Barta's bound for the XXZ model on a 20-site fragment of the body-centred cubic lattice

For 20 spins 1/2, H = Σ (SᵢˣSⱼˣ + SᵢʸSⱼʸ + 0.5 SᵢᶻSⱼᶻ) over 40 bonds: 1–5, 1–6, 1–7, 2–5, 2–7, 3–6, 3–8, 4–6, 4–7, 4–8, 5–9, 5–10, 6–9, 6–11, 6–12, 7–9, 7–10, 7–12, 8–11, 8–12, 9–13, 9–14, 9–15, 10–13, 10–15, 11–14, 11–16, 12–14, 12–15, 12–16, 13–17, 13–18, 14–17, 14–19, 14–20, 15–17, 15–18, 15–20, 16–19, 16–20. Bound the lowest energy E with total Sᶻ = 0, and the step from E to the lowest energy with Sᶻ = 1.

Bounds are rounded outwards (lower ones down, upper ones up) unless marked “about”, and the stars' minima are rounded down. Errors and the step's range come from the printed bounds.

Rotating the sublattice {5,6,7,8,13,14,15,16} by π about z (Marshall) makes every exchange element −1/2, so E ≥ min Hψ/ψ for any ψ > 0 on the 184,756 configurations with 10 spins down. If a counts antiparallel bonds, ψ = 1 has Hψ/ψ = 5 − 0.75a. As a is at most 36 and averages 40×2×10×10/(20×19) = 400/19, −22 ≤ E ≤ −10.789.

Take ψ = tᵃ with t = 1.16. Exchanging an antiparallel bond's spins adds −½t^(the change in a) to the diagonal energy. The worst configuration at 14 of the 28 values of a:
a | configurations | down spins of the worst | Hψ/ψ
36 | 12 | {2,3,5,6,7,8,13,14,15,16} | −4 − ½(2t⁻³ + 4t⁻⁴ + 6t⁻⁵ + 8t⁻⁶ + 4t⁻⁷ + 8t⁻⁸ + 4t⁻¹⁰) ≥ −11.197
34 | 28 | {1,5,6,7,8,13…17} | −3.5 − ½(2t⁻² + 8t⁻⁴ + 6t⁻⁵ + 8t⁻⁶ + 10t⁻⁸) ≥ −11.048
32 | 108 | {1,2,6,8,9,10,14,16,17,18} | −3 − ½(4t⁻¹ + 8t⁻² + 4t⁻³ + 12t⁻⁴ + 4t⁻⁶) ≥ −13.113
30 | 520 | {1,2,3,4,9,11,13,14,15,16} | −2.5 − ½(6 + 10t⁻² + 8t⁻³ + 2t⁻⁴ + 4t⁻⁵) ≥ −13.283
28 | 1754 | {1,2,6,8,10,12,14,16,17,18} | −2 − ½(4t² + 8t⁻¹ + 8t⁻² + 8t⁻⁴) ≥ −13.322
26 | 5004 | {3,4,5,7,9,11,14,16,17,18} | −1.5 − ½(2t² + 2t + 10 + 6t⁻¹ + 6t⁻²) ≥ −13.822
24 | 12,916 | {3,5,7,8,9,12,13,14,16,18} | −1 − ½(4t⁴ + 2t² + 2t + 2 + 6t⁻¹ + 8t⁻²) ≥ −13.686
22 | 24,524 | {2,3,6,7,9,12,13,14,16,18} | −0.5 − ½(4t⁴ + 5t² + 5t + 1 + 3t⁻¹ + 4t⁻²) ≥ −13.665
20 | 27,860 | {1,2,7,8,10,12,15,16,17,18} | −½(4t⁶ + 4t³ + 8 + 4t⁻¹) ≥ −13.719
18 | 14,788 | {2,4,7,8,10,12,15,16,17,18} | 0.5 − ½(4t⁶ + 2t⁵ + 2t³ + 4t² + 4 + 2t⁻¹) ≥ −13.588
16 | 4320 | {1,3,5,6,9,11,13,14,17,19} | 1 − ½(4t⁶ + 4t⁵ + 8t²) ≥ −13.456
14 | 1192 | {1,2,4,6,7,8,11,12,16,18} | 1.5 − ½(6t⁶ + 2t³ + 6t²) ≥ −11.407
12 | 180 | {1,3…7,9,10,13,18} | 2 − ½(t⁸ + 3t⁶ + t⁵ + 2t⁴ + t³ + 4t²) ≥ −9.627
10 | 28 | {1…7,9,10,13} | 2.5 − ½(2t⁸ + 4t⁶ + 2t³ + 2t²) ≥ −8.558
The other values of a give at least −13.650, so E ≥ −13.822. Raising t worsens the row a = 20, and lowering it a = 26. Numerically, those values of a hold 5.9% and 8.8% of the true state's weight.

For comparison, a star of d bonds with Sᶻ = m has its lowest level at −Δ/4 − ½√((d+1)²/4 + (Δ² − 1)m²) if |m| ≤ (d − 1)/2, where Δ = 0.5 is the zz coupling. Its polarized states, at Δd/4, lie higher. H is the sum of the stars of 4 and 6 bonds around {5,6,7,8,13,14,15,16}, with the minima −0.125 − ½√(2.5² − 0.75×0.5²) and −0.125 − ½√(3.5² − 0.75×0.5²), so E ≥ −4×1.357 − 4×1.862 = −12.876.

The eigenvector certifies −12.04496 ≤ E ≤ −12.04495. Barta's and Rayleigh's bounds, each optimized, with parameters counted after symmetry and errors relative to that upper end:
  tᵃ (1 parameter, 0.5 s): −13.814 (15%) and −11.805 (2.0%)
  a factor per bond (10 parameters, 1 s): −13.129 (9.0%) and −11.912 (1.1%)
  + pairs at distance 2 (31 parameters, 3 s): −12.611 (4.7%) and −12.026 (0.16%)
  + all pairs (50 parameters, 5 s): −12.472 (3.5%) and −12.0359 (0.075%)
Rayleigh's best t is about 1.159, and at its unrounded value Barta's bound is about −13.83.

With 9 spins down, such functions give [−12.398, −11.906]. So by them alone the step lies between −12.398 + 12.0359 = −0.3621 and −11.906 + 12.472 = 0.566, which doesn't even show its sign. That sector's eigenvector certifies [−11.92018, −11.92017], and the two eigenvectors narrow the difference to [0.12477, 0.12479].